Two-electron density-matrix bounds for the beryllium hydride dimer (Be₂H₄), (8e, 10o)

The model geometry is planar D2h, with these bond lengths in Å: Be1–H1, Be1–H2, Be2–H1, Be2–H2 1.50; Be1–H3, Be2–H4 1.34. Angle: Be2–H1–Be1 86°. H is the Coulomb Hamiltonian of 8 electrons in the 10 natural orbitals of a ¹Ag CASSCF/cc-pVDZ solution, with 2 inner orbitals (1 ag, 1 b₁u) kept full. This finite model is defined by its integrals in double precision, and its lower bounds say nothing about the continuum.

Orbitals (D2h labels; main atomic weights; outer means beyond the valence shells):
1 (ag): σ(Be1–H3, Be2–H4); H3/H4 1s 70%, Be 2s 20%
2 (b₁u): σ(Be1–H3, Be2–H4); H3/H4 1s 67%, Be 2s 27%
3 (ag): σ(Be–H); H1/H2 1s 58%, Be 2s 25%
4 (b₂u): σ(Be–H); H1/H2 1s 86%, Be 2p 12%
5 (ag): σ*(Be–H); H1/H2 1s 39%, Be 2p 29%
6 (b₃g): nonbonding; Be 2p 75%, non-valence 25%
7 (b₁u): nonbonding; Be 2s 44%, Be 2p 29%, non-valence 19%
8 (b₂g), 9 (b₃u): partly outer
10 (b₂u): σ*(Be–H); Be 2p 79%, H1/H2 1s 13%

The determinant Φ with occupations |2222000000⟩ lies at −31.5731 hartree. E is H's lowest singlet eigenvalue, in millihartree (mEh) from there, and −E will be called the correlation energy. How closely does each positivity condition bound E, and what does it forbid?

Energy bounds are rounded outwards (lower ones down, upper ones up). The gaps and percentages that follow come from the printed numbers, and are rounded down where marked ≥.

⟨H⟩ is linear in the one- and two-electron density matrices (the moments), so its minimum under conditions that every state obeys is a lower bound, here certified in interval arithmetic. The minimizing moments are called the optimum. With annihilators a, occupations n = a†a and their total N, ⟨B†B⟩ ≥ 0 for any linear combination B of monomials aa (D), a†a† (Q) or a†a (G). For aaa (T1) or a†aa (T2), the three-electron terms cancel in ⟨B†B + BB†⟩ ≥ 0. The moments are spin-invariant, and obey the sum rules ⟨X(N − 8)⟩ = ⟨XS_z⟩ = 0 for X = 1 or a†a. So the 8 electrons form 10 singlet and 18 triplet pairs, and the 12 holes 21 and 45. The 452 distinct moments fill blocks of these sizes.
operators | Ag | B₁g | B₂g | B₃g | Au | B₁u | B₂u | B₃u
D, Q, spin 0 | 15 | 3 | 5 | 7 | 3 | 9 | 8 | 5
D, Q, spin 1 | 5 | 3 | 5 | 7 | 3 | 9 | 8 | 5
G, spin 0 | 20 | 6 | 10 | 14 | 6 | 18 | 16 | 10
G, spin 1 | 20 | 6 | 10 | 14 | 6 | 18 | 16 | 10
T1, spin 1/2 | 53 | 30 | 35 | 47 | 30 | 52 | 48 | 35
T1, spin 3/2 | 13 | 15 | 13 | 19 | 15 | 17 | 15 | 13
T2, spin 1/2 | 162 | 90 | 106 | 142 | 90 | 158 | 146 | 106
T2, spin 3/2 | 66 | 45 | 48 | 66 | 45 | 69 | 63 | 48

H couples Φ by V = 114 mEh to a function with occupations |2211011000⟩ that lies Δ = 1605 above it, so those two alone reach about Δ/2 − √(V² + Δ²/4) = −8.1. Full CI (1,872 ¹Ag functions) gives a state Ψ with the leading weights |2222000000⟩ 0.961, |2211011000⟩ 0.0068, |2211100001⟩ 0.0054, |1122000110⟩ 0.0050, |2220200000⟩ 0.0038, |2220020000⟩ 0.0033 and occupations 1.989, 1.989, 1.977, 1.967, 0.018, 0.016, 0.014, 0.011, 0.010, 0.010. Ψ proves E ≤ −57.5938 and is numerically exact, so a lower bound's gap to that is its own slack. Among cheaper upper bounds, CISD (59 functions) gives −56.04, CISDT (247 functions) gives −56.19 and CISDTQ (753 functions) gives −57.5801.

In the ladder, Pauli caps each spin orbital at one electron. An eigenvalue is the least value of a condition's mean square over B with coefficients of norm 1, and the last column has those below −10⁻⁵ of the next two conditions, at each optimum.
conditions | E ≥ | gap | gap over −E | seconds | eigenvalues
D | −2404 | 2346.4062 | 4074% | 0.2 | Q −3.0, G −12
D+Pauli | −2135 | 2077.4062 | 3607% | 0.2 | Q −1.0, G −6.0
DQ | −172.8 | 115.2062 | 200% | 0.2 | G −0.84, T1 −0.26
DG | −64.48 | 6.8862 | 12% | 0.4 | Q −0.011, T1 −0.014
DQG | −62.50 | 4.9062 | 8.5% | 0.5 | T1 −0.0041, T2 −0.0085
DQG+T1 | −59.61 | 2.0162 | 3.5% | 1.7 | T2 −0.0040
DQG+T2 | −57.6420 | 0.0482 | 0.084% | 6.9 | –
DQG+T1+T2 | −57.6388 | 0.0450 | 0.078% | 8.2 | –

D alone lets orbital 2 [σ(Be1–H3, Be2–H4)] hold 3.99 electrons, and Pauli closes 11% of the D gap.

The D+Pauli optimum violates Q, for example on orbitals 2 [σ(Be1–H3, Be2–H4)] and 4 [σ(Be–H)]. For B = a†₂↑a†₄↑, B†B = (1−n₂↑)(1−n₄↑) = 1 − n₂↑ − n₄↑ + n₂↑n₄↑ has the rounded mean 0.000 in Ψ, but −0.963 in that optimum. In all, Q closes 94% of the D+Pauli gap. Imposing this inequality alone gives E ≥ −2028, or 5.5% of the gain from Q. All of Q on these 2 orbitals gives E ≥ −2013, or 6.2% of that gain.

The DQ optimum violates G, for example on orbitals 1, 2 [σ(Be1–H3, Be2–H4)]. Take B₁ = a†₁↑a₂↑ and B₂ = a†₂↓a₁↓.
rounded mean of | Ψ | DQ
B₁†B₁ = (1−n₁↑)n₂↑ = n₂↑ − n₁↑n₂↑ | 0.005 | −0.035
B₂†B₂ = n₁↓(1−n₂↓) = n₁↓ − n₁↓n₂↓ | 0.005 | −0.035
B₁†B₂ = a†₂↑a₁↑a†₂↓a₁↓ = a†₂↑a†₂↓a₁↓a₁↑ | 0.003 | −0.211
The last column's −0.035 for B₁ is already impossible, and the cross term makes it worse. For B = B₁ + B₂, ⟨B†B⟩ = −0.035 − 0.035 − 2×0.211 = −0.492, against 0.016 in Ψ. In all, G closes 96% of the DQ gap. Imposing this 2×2 block alone gives E ≥ −172.2, or 0.5% of the gain from G. All of G on these 2 orbitals gives E ≥ −171.9, or 0.8% of that gain.

The DG optimum violates Q, for example on orbitals 1, 2 [σ(Be1–H3, Be2–H4)] and 8, 9 [partly outer]. Take B₁ = a†₉↑a†₉↓, B₂ = a†₈↑a†₈↓, B₃ = a†₂↑a†₂↓ and B₄ = a†₁↑a†₁↓.
rounded mean of | Ψ | DG
B₁†B₁ = (1−n₉↑)(1−n₉↓) = 1 − n₉↑ − n₉↓ + n₉↑n₉↓ | 0.9924 | 0.9929
B₂†B₂ = (1−n₈↑)(1−n₈↓) = 1 − n₈↑ − n₈↓ + n₈↑n₈↓ | 0.9921 | 0.9927
B₃†B₃ = (1−n₂↑)(1−n₂↓) = 1 − n₂↑ − n₂↓ + n₂↑n₂↓ | 0.0026 | 0.0049
B₄†B₄ = (1−n₁↑)(1−n₁↓) = 1 − n₁↑ − n₁↓ + n₁↑n₁↓ | 0.0027 | 0.0042
B₁†B₂ = a₉↓a₉↑a†₈↑a†₈↓ = a†₈↑a†₈↓a₉↓a₉↑ | 0.0026 | 0.0017
B₁†B₃ = a₉↓a₉↑a†₂↑a†₂↓ = a†₂↑a†₂↓a₉↓a₉↑ | −0.0342 | −0.0342
B₁†B₄ = a₉↓a₉↑a†₁↑a†₁↓ = a†₁↑a†₁↓a₉↓a₉↑ | −0.0358 | −0.0365
B₂†B₃ = a₈↓a₈↑a†₂↑a†₂↓ = a†₂↑a†₂↓a₈↓a₈↑ | −0.0370 | −0.0392
B₂†B₄ = a₈↓a₈↑a†₁↑a†₁↓ = a†₁↑a†₁↓a₈↓a₈↑ | −0.0362 | −0.0373
B₃†B₄ = a₂↓a₂↑a†₁↑a†₁↓ = a†₁↑a†₁↓a₂↓a₂↑ | 0.0026 | −0.0013
For B = B₁ + B₂ + 10B₃ + 11B₄, the last column gives ⟨B†B⟩ = 0.9929 + 0.9927 + 100×0.0049 + 121×0.0042 + 2×0.0017 − 20×0.0342 − 22×0.0365 − 20×0.0392 − 22×0.0373 − 220×0.0013 = −0.3904, against 0.1404 in Ψ. In all, Q closes 29% of the DG gap. Imposing this 4×4 block alone gains next to nothing. All of Q on these 4 orbitals gives E ≥ −64.45, or 1.5% of the gain from Q.

The DQG optimum violates T1, for example on orbitals 1 [σ(Be1–H3, Be2–H4)], 6 [nonbonding] and 9 [partly outer]. Take B₁ = a₉↑a₆↑a₁↓ and B₂ = a₉↑a₆↓a₁↑ (braces are anticommutators).
rounded mean of | Ψ | DQG
{B₁†, B₁} = n₁↓n₆↑n₉↑ + (1−n₁↓)(1−n₆↑)(1−n₉↑) = 1 − n₁↓ − n₆↑ − n₉↑ + n₁↓n₆↑ + n₁↓n₉↑ + n₆↑n₉↑ | 0.0028 | 0.0001
{B₂†, B₂} = n₁↑n₆↓n₉↑ + (1−n₁↑)(1−n₆↓)(1−n₉↑) | 0.0027 | 0.0000
{B₁†, B₂} = [n₉↑ + (1−n₉↑)]a†₁↓a†₆↑a₆↓a₁↑ = a†₁↓a†₆↑a₆↓a₁↑ | −0.0001 | 0.0009
In the last column B₂ has a mean square of about zero, which by Cauchy–Schwarz leaves no room for such a cross term. For B = B₁ − B₂, ⟨B†B + BB†⟩ = 0.0001 + 0.0000 − 2×0.0009 = −0.0017, against 0.0057 in Ψ. In all, T1 closes 59% of the DQG gap. Imposing this 2×2 block alone gains next to nothing. All of T1 on these 3 orbitals gains next to nothing.

The DQG optimum violates T2, for example on orbitals 4 [σ(Be–H)], 6 [nonbonding] and 8 [partly outer]. Take B₁ = a†₈↓a₄↓a₄↑ and B₂ = a†₈↓a₆↓a₆↑.
rounded mean of | Ψ | DQG
{B₁†, B₁} = n₄↑n₄↓(1−n₈↓) + (1−n₄↑)(1−n₄↓)n₈↓ = n₈↓ + n₄↑n₄↓ − n₄↑n₈↓ − n₄↓n₈↓ | 0.9717 | 0.9819
{B₂†, B₂} = n₆↑n₆↓(1−n₈↓) + (1−n₆↑)(1−n₆↓)n₈↓ | 0.0095 | 0.0025
{B₁†, B₂} = [(1−n₈↓) + n₈↓]a†₄↑a†₄↓a₆↓a₆↑ = a†₄↑a†₄↓a₆↓a₆↑ | −0.0577 | −0.0666
In the last column the cross term's size exceeds the Cauchy–Schwarz limit √(0.9819×0.0025) = 0.0495. For B = B₁ + 11B₂, ⟨B†B + BB†⟩ = 0.9819 + 121×0.0025 − 22×0.0666 = −0.1808, against 0.8518 in Ψ. In all, T2 closes 99.0% of the DQG gap. Imposing this 2×2 block alone gains next to nothing. All of T2 on these 3 orbitals gains next to nothing.

The DQG+T1 optimum violates T2, for example on orbitals 3, 4 [σ(Be–H)] and 6, 7 [nonbonding]. Take B₁ = a†₇↓a₆↑a₃↑ and B₂ = a†₃↓a₄↑a₃↑.
rounded mean of | Ψ | DQG+T1
{B₁†, B₁} = n₃↑n₆↑(1−n₇↓) + (1−n₃↑)(1−n₆↑)n₇↓ = n₇↓ + n₃↑n₆↑ − n₃↑n₇↓ − n₆↑n₇↓ | 0.00537 | 0.00714
{B₂†, B₂} = n₃↑(1−n₃↓)n₄↑ + (1−n₃↑)n₃↓(1−n₄↑) | 0.00056 | −0.00002
{B₁†, B₂} = [n₃↑ + (1−n₃↑)]a†₃↓a†₆↑a₇↓a₄↑ = a†₃↓a†₆↑a₇↓a₄↑ | −0.00137 | −0.00139
The last column's −0.00002 for B₂ is already impossible, and the cross term makes it worse. For B = B₁ + 4B₂, ⟨B†B + BB†⟩ = 0.00714 − 16×0.00002 − 8×0.00139 = −0.00430, against 0.00337 in Ψ. In all, T2 closes 98% of the DQG+T1 gap. Imposing this 2×2 block alone gains next to nothing. All of T2 on these 4 orbitals gives E ≥ −59.510, or 5.1% of the gain from T2.

The optima's moments, here and above, are uncertified. In this selection, n with no arrow counts both spins, and S is an orbital's spin.
rounded mean of | Ψ | DQG+T1+T2 | DQG+T1 | DQG | DQ
n₁ | 1.989 | 1.989 | 1.989 | 1.988 | 1.697
n₂ | 1.989 | 1.989 | 1.989 | 1.987 | 1.698
n₃ | 1.977 | 1.976 | 1.974 | 1.974 | 1.869
n₄ | 1.967 | 1.967 | 1.966 | 1.964 | 1.795
n₅ | 0.018 | 0.018 | 0.018 | 0.020 | 0.041
n₆ | 0.016 | 0.016 | 0.018 | 0.019 | 0.134
n₇ | 0.014 | 0.014 | 0.014 | 0.015 | 0.132
n₈ | 0.011 | 0.011 | 0.011 | 0.011 | 0.302
n₉ | 0.010 | 0.010 | 0.010 | 0.010 | 0.296
n₁₀ | 0.010 | 0.010 | 0.011 | 0.012 | 0.036
a†₅↑a†₅↓a₄↓a₄↑ | −0.061 | −0.061 | −0.059 | −0.061 | −0.130
a†₆↑a†₆↓a₄↓a₄↑ | −0.058 | −0.058 | −0.065 | −0.067 | −0.232
a†₅↑a†₅↓a₃↓a₃↑ | −0.049 | −0.049 | −0.055 | −0.065 | −0.096
S₃·S₄ | −0.009 | −0.009 | −0.007 | −0.006 | 0.041
S₆·S₇ | −0.005 | −0.005 | −0.004 | −0.005 | 0.030

So −57.6388 ≤ E ≤ −57.5938. CISD provably holds at least 56.04/62.50 ≥ 89.6% of the correlation energy by DQG, and 56.04/57.6388 ≥ 97.2% by DQG+T1+T2.